Moment hierarchy for the spin-1/2 Heisenberg model on the line graph of the hyperkagome lattice, J = (1, 1, 1)

Spins 1/2 sit on the infinite line graph of the hyperkagome lattice (a site on each of its bonds, with two sites joined if those bonds meet). Its 3D cell has twelve sites (A1 to A12), and A7(0,0,−1) is A7 shifted by (0,0,−1) cells. Each cell's 36 bonds form three symmetry classes:
class 1, J₁ = 1: A1–A2, A1–A4, A2–A4, A3–A6, A3–A8, A5–A9, A5–A11, A6–A8, A7–A10, A7–A12, A9–A11, A10–A12 (making triangles)
class 2, J₂ = 1: A1–A3, A1–A7(0,0,−1), A2–A8, A2–A11, A3–A7, A4–A5, A4–A12(0,0,−1), A5–A12(0,−1,−1), A6–A9(−1,0,0), A6–A10, A8–A11(−1,0,0), A9–A10(0,−1,−1) (making chains)
class 3, J₃ = 1: A1–A8, A1–A12(0,0,−1), A2–A3, A2–A5, A3–A10, A4–A7(0,0,−1), A4–A11, A5–A10(0,−1,−1), A6–A7, A6–A11(−1,0,0), A8–A9(−1,0,0), A9–A12(0,−1,−1) (making chains)
H = Σ J Sᵢ·Sⱼ counts each bond once, with ħ = 1. Bound the ground-state energy per site, e.

Bounds and proved ranges are rounded outwards (lower ends down, upper ends up), and a tiny safety margin can shift even round values. Gaps and percentages come from the printed numbers.

Let c₁, c₂, c₃ be the means of ⟨S·S⟩ over each class. Then e = c₁ + c₂ + c₃. Squares give a first bound. Their four-spin terms cancel by S×S = iS, and an unbonded pair is given its extreme S·S.
Let S be A1's spin, and L₁ the sum over A2, A4, L₂ the sum over A3, A7(0,0,−1) and L₃ the sum over A8, A12(0,0,−1). For U = −2.8 S − 0.4 L₁ − 0.5 L₂ − 0.5 L₃ + iS×(0.9 L₁ + L₂ + L₃) and V = 1.4 + S·(0.9 L₁ + L₂ + L₃),
  0 ≤ U†·U + V² = 7.84 + 8.27 S·L₁ + 9.2 S·L₂ + 9.2 S·L₃ + 0.7675 L₁² + 1.75 L₁·L₂ + 1.75 L₁·L₃ + L₂² + 2L₂·L₃ + L₃².
On average S·L₁ = 2c₁, S·L₂ = 2c₂, S·L₃ = 2c₃, L₁² = 1.5 + 2c₁, L₁·L₂ ≤ 0.5 + 2c₃, L₁·L₃ ≤ 0.5 + 2c₂, L₂² ≤ 2, L₂·L₃ ≤ 0.5 + 2c₁ and L₃² ≤ 2, so 22.075 c₁ + 21.9 c₂ + 21.9 c₃ ≥ −15.74125.
Multiplying by 0.04566 gives e ≥ −0.71875 + R, with the remainder R = −0.00795 c₁ + 0.00005 c₂ + 0.00005 c₃ (rounded away from zero). Since c₁ ≤ 1/4, c₂ ≥ −3/4 and c₃ ≥ −3/4, R ≥ −0.00207. So e ≥ −0.7209.

Any state bounds e from above. These repeat a unit along the given cell vectors, perhaps with commuting or disjoint gates on top, so that interval arithmetic can evaluate them on the infinite lattice.
optimized unit | repeated by | e ≤
twelve unentangled spins | (1,0,0) (0,1,0) (0,0,1) | −0.25 + 10⁻⁶
twelve spins with 36 commuting gates exp(−iθSᶻSᶻ), one a bond, in local axes | (1,0,0) (0,1,0) (0,0,1) | −0.4292
one 16-site and one 8-site cluster | (1,1,2) (1,0,0) (0,1,0) | −0.4471
one 16-site and one 8-site cluster joined by five 4-site gates | (1,1,0) (1,0,1) (0,1,1) | −0.4725

The matrix ⟨P†Q⟩ over any list of operators is positive semidefinite in every state. A ground state averaged over symmetries keeps its energy, so entries can be equated under translations and 24 point operations, and many vanish or coincide by spin symmetries and time reversal. Optimizing over the remaining entries, or moments, is a semidefinite program, whose dual certificate is verified in interval arithmetic. The list is centred on A1, with 1 included, and reach is the sum of an operator's sites' distances from the centre, in bonds. For example, with A1, A2, A3 as sites 0 to 2, the matrix's real part, summed over components, includes
P \ Q | S₀ | S₁ | S₂ | iS₀×S₁ | iS₀×S₂
S₀ | 3/4 | c₁ | c₂ | −c₁ | −c₂
S₁ | c₁ | 3/4 | c₃ | c₁ | 0
S₂ | c₂ | c₃ | 3/4 | 0 | c₂
iS₀×S₁ | −c₁ | c₁ | 0 | 3/8 − (1/2)c₁ | (1/2)c₃
iS₀×S₂ | −c₂ | 0 | c₂ | (1/2)c₃ | 3/8 − (1/2)c₂

rung | operators added (how many) | moments | e ≥ | relative gap to −0.4725 | uncertified c₁, c₂, c₃ | seconds
1 | Sᵢ to reach 1 (7) | 7 | −0.7501 | 59% | −0.15, −0.30, −0.30 | <0.1
2 | Sᵢ to reach 3 (44) | 97 | −0.7501 | 59% | −0.18, −0.28, −0.28 | <0.1
3 | Sᵢ·Sⱼ on bonds to reach 4 (42) | 235 | −0.6354 | 34% | −0.21, −0.21, −0.21 | <0.1
4 | Sᵢ×Sⱼ on bonds to reach 4 (42) | 502 | −0.5637 | 19% | −0.09, −0.24, −0.23 | 0.3
5 | rank-2 SᵢSⱼ on bonds to reach 4 (42) | 502 | −0.5637 | 19% | −0.09, −0.24, −0.23 | 0.3
6 | products of spins two steps apart to reach 2 (60) | 909 | −0.5594 | 18% | −0.11, −0.23, −0.23 | 0.8
7 | three-spin products to reach 2 (60) | 1210 | −0.5491 | 16% | −0.09, −0.23, −0.23 | 1
8 | Sᵢ·Sⱼ on bonds to reach 6 (102); Sᵢ×Sⱼ on bonds to reach 6 (102); rank-2 SᵢSⱼ on bonds to reach 6 (102); three-spin products to reach 3 (148) | 3854 | −0.5253 | 11% | −0.15, −0.19, −0.19 | 26
Rank 2 is the symmetric traceless part of the tensor product, and pairs two steps apart get all three products. Three-spin products live on connected triples, as Sᵢ(Sⱼ·Sₖ) and Sᵢ·(Sⱼ×Sₖ).

Starting from rung 7's −0.5491, each group of operators is either dropped or extended by one shell, and the extensions' gains were used to choose rung 8:
operators | e ≥ if dropped | next reach (how many) | moments | e ≥ if extended
Sᵢ | −0.5552 | 4 (94) | 2172 | −0.5486
Sᵢ·Sⱼ on bonds | −0.5493 | 5 (72) | 1528 | −0.5429
Sᵢ×Sⱼ on bonds | −0.5561 | 5 (72) | 1846 | −0.5324
rank-2 SᵢSⱼ on bonds | −0.5491 | 5 (72) | 2164 | −0.5491
products of spins two steps apart | −0.5515 | 3 (138) | 1978 | −0.5466
three-spin products | −0.5594 | 3 (148) | 1844 | −0.5262
Dropping three-spin products costs most, 0.0103 or 13% of that rung's gap. Of the extensions that were run, that of three-spin products gains most, 0.0229 or 30% of that rung's gap. Adding Sᵢ·Sⱼ on bonds gained 0.1147 at first, but only 0.0002 of that is lost by dropping them now.

Rung 8 raises the −0.7209 worked out above to −0.5253, with a separate certificate that isn't printed. So −0.5253 ≤ e ≤ −0.4725, which is 0.2225 to 0.2753 below the unentangled state's −0.25. Diagonalizing 12 sites with periods (1,0,0) (0,1,0) (0,0,1) gives an uncertified −0.5372, which the lower bound rules out for the infinite lattice. Minimizing and maximizing a mean under rung 7 and e ≤ −0.4725 bounds it too.
symmetry-averaged mean | rung 8, uncertified | best trial state | proved range
c₁ | −0.152 | −0.217 | −0.251 to 0.217
c₂ | −0.187 | −0.122 | −0.468 to 0.128
c₃ | −0.187 | −0.134 | −0.468 to 0.127
S·S on A1–A5 (2 steps) | 0.085 | not run | −0.202 to 0.147
S·S on A1–A9(−1,0,0) (2 steps) | 0.013 | not run | −0.299 to 0.243
S·S on A1–A9 (3 steps) | −0.122 | not run | ≥ −0.465
S·S on A1–A5(−1,0,0) (3 steps) | 0.018 | not run | not run
S·S on A1–A3(1,0,0) (4 steps) | 0.033 | not run | not run

At other values of J₃, rung 7 and a state with commuting gates, its repeating unit and angles chosen afresh for each row, give these bounds, beside the rung's uncertified means:
J₃ | e ≥ | e ≤ | relative gap | c₁ | c₂ | c₃ | S·S on A1–A5
0.25 | −0.5721 | −0.4790 | 19% | −0.19 | −0.41 | 0.10 | 0.09
0.5 | −0.5488 | −0.4581 | 20% | −0.19 | −0.40 | 0.08 | 0.09
0.75 | −0.5342 | −0.4400 | 21% | −0.18 | −0.38 | 0.03 | 0.09
1.25 | −0.6351 | −0.5222 | 22% | −0.06 | −0.08 | −0.40 | 0.04
1.5 | −0.7393 | −0.6197 | 19% | −0.04 | −0.05 | −0.43 | 0.03
2 | −0.9612 | −0.8182 | 17% | −0.03 | −0.03 | −0.45 | 0.02